Exactly solvable pieces for the mixed-spin (1/2, 3/2) Heisenberg model on a 2/5-depleted square lattice, J = (1/3, 1, 3/4, 3/4)

Spins 1/2 (A, B and D sites) and 3/2 (C sites) sit on an infinite square lattice with 2/5 of its sites removed. Its 2D cell has six sites (A, B, C1, C2, D1, D2), and B(−1,0) is B shifted by (−1,0) cells. Each cell's seven bonds form four symmetry classes:
class 1, J₁ = 1/3: A–B, A–B(−1,0) (making chains)
class 2, J₂ = 1: C1–D1, C2–D2 (making dimers)
class 3, J₃ = 3/4: D1–D2(0,1) (making dimers)
class 4, J₄ = 3/4: A–C1, A–C2 (making three-site paths)
H = Σ J Sᵢ·Sⱼ counts each bond once, with ħ = 1. Bound the ground-state energy per site, e.

Decimal bounds are rounded outwards (lower ones down, upper ones up). Gaps and percentages come from the printed numbers.

Let cₖ be the mean of ⟨S·S⟩ over class k. The classes have 1/3, 1/3, 1/6 and 1/3 bonds per site, so e = (1/9)c₁ + (1/3)c₂ + (1/8)c₃ + (1/4)c₄. An operator inequality on a small piece, averaged over its symmetry copies, constrains c₁, c₂, c₃ and c₄ in any state. Minimizing e under such constraints gives a lower bound. A piece's sites are numbered as listed, and a sum of spins shares its letter with its quantum number.

Single bonds allow −3/4 ≤ c₁, c₃ ≤ 1/4 for spins 1/2 and 1/2 and −5/4 ≤ c₂, c₄ ≤ 3/4 for spins 1/2 and 3/2, so e ≥ −29/32, with the optimum c = (−3/4, −5/4, −3/4, −5/4).

Stars.
(a) On the two-arm star {A, C1, C2}, K = S₂+S₃ and T = S₁+K give S₁·K = (1/2)T(T+1) − (1/2)K(K+1) − 3/8, with minimum −2 at (K, T) = (3, 5/2) (next −3/2 at (2, 3/2), then −1 at (1, 1/2)). Its two bonds of class 4 give 2c₄ ≥ −2, which the last optimum's −5/2 violates.
(b) On the two-arm star {D1, D2(0,1), C1}, K = S₂+S₃ and T = S₁+K give S₁·K = (1/2)T(T+1) − (1/2)K(K+1) − 3/8, with minimum −3/2 at (K, T) = (2, 3/2) (next −1 at (1, 1/2), then 1/2 at (1, 3/2)). Its bonds 1–3 (class 2) and 1–2 (class 3) give c₂ + c₃ ≥ −3/2, which the last optimum's −2 violates.
(c) On the three-arm star {A, B, C1, C2}, K = S₂+S₃+S₄ and T = S₁+K give S₁·K = (1/2)T(T+1) − (1/2)K(K+1) − 3/8, with minimum −9/4 at (K, T) = (7/2, 3) (next −7/4 at (5/2, 2), then −5/4 at (3/2, 1)). Its bonds 1–2 (class 1) and 1–3, 1–4 (class 4) give c₁ + 2c₄ ≥ −9/4, which the last optimum's −13/4 violates.
By c₂ ≥ −5/4, (a), (b) and (c), e = (5/24)c₂ + (1/72)(2c₄) + (1/8)(c₂ + c₃) + (1/9)(c₁ + 2c₄) ≥ −25/96 − 1/36 − 3/16 − 1/4 = −209/288, now at c = (−1/4, −5/4, −1/4, −1).

Trial states give upper bounds.
Put B, C1 and C2 down and A, D1 and D2 up, reversing with each step along the second axis. Then 2 of 2, 2 of 2, 1 of 1 and 2 of 2 bonds are antiparallel, so c = (−1/4, −3/4, −1/4, −3/4) and e ≤ −143/288 < −0.4965.
On each antiparallel bond of class 2, 3 or 4, with i up and j down, now apply exp(−2iθ SˣᵢSʸⱼ), and write s = sin θ, u = cos θ. These gates commute, and a partner of spin S shortens a site's mean spin by u^(2S). Summing 2S over a site's partners gives m = 6 (A), 0 (B), 2 (C1, C2) and 4 (D1, D2). With g = uᵐ⁻¹, a gated bond's ⟨S·S⟩ is multiplied by gᵢgⱼ + s(gᵢ + gⱼ), and any other's by u^(2S) for each partner that its ends don't share:
  c₁ = −(1/4)u⁶
  c₂ = −(3/4)u⁴ − (3/4)su − (3/4)su³
  c₃ = −(1/4)u⁶ − (1/2)su³
  c₄ = −(3/4)u⁶ − (3/4)su − (3/4)su⁵
At s = 0.3, c ≈ (−0.1884, −1.0310, −0.3186, −0.9576) and e ≤ −0.6438.
Or isolate the bond {A, B} and the bonds {D1, C1} and {D2, C2}, repeated in every cell. Rotation-averaged ground states make all other bonds vanish. So e ≤ (−1/4 − 2 × 5/4)/6 = −11/24 < −0.4583.

Each row keeps the pieces above it, except in the last column. Gaps run from the exact fractions above to the −0.6438 of the gated state, relative to its magnitude.
pieces added | inequalities kept for these pieces (the strongest for each left side) | e ≥ | gap | e ≥ from these and single bonds
single bonds | 8 | −0.9063 | 41% | −0.9063
stars | 7 | −0.7257 | 13% | −0.7257
Of the inequalities kept in all rows together, four aren't printed above, as no bound in the table needs them.

So −0.7257 ≤ e ≤ −0.6438. The gated state leaves slack 0.2190 in c₂ ≥ −5/4, 0.0848 in (a), 0.1504 in (b) and 0.1464 in (c). Multiplied by 5/24, 1/72, 1/8 and 1/9, that is 56%, 1%, 23% and 20% of the gap of 0.0819. With e ≤ −0.6438, the inequalities above force c₂ ≤ −0.856; c₃ ≥ −0.644; −1.000 ≤ c₄ ≤ −0.450. Separable pairs have c₂ ≥ −3/4, so there are entangled bonds in class 2.

Varying J₁ alone also uses:
  2c₁ ≥ −1, from equal weights on the two-arm star {A, B, B(−1,0)}
  2c₁ + 2c₄ ≥ −5/2, from equal weights on the four-arm star {A, B, B(−1,0), C1, C2}
The bound is then a broken line:
J₁ | optimal c | e ≥
0 to 3/4 | (−1/4, −5/4, −1/4, −1) | −67/96 − (1/12)J₁
3/4 to 2 | (−1/2, −5/4, −1/4, −3/4) | −61/96 − (1/6)J₁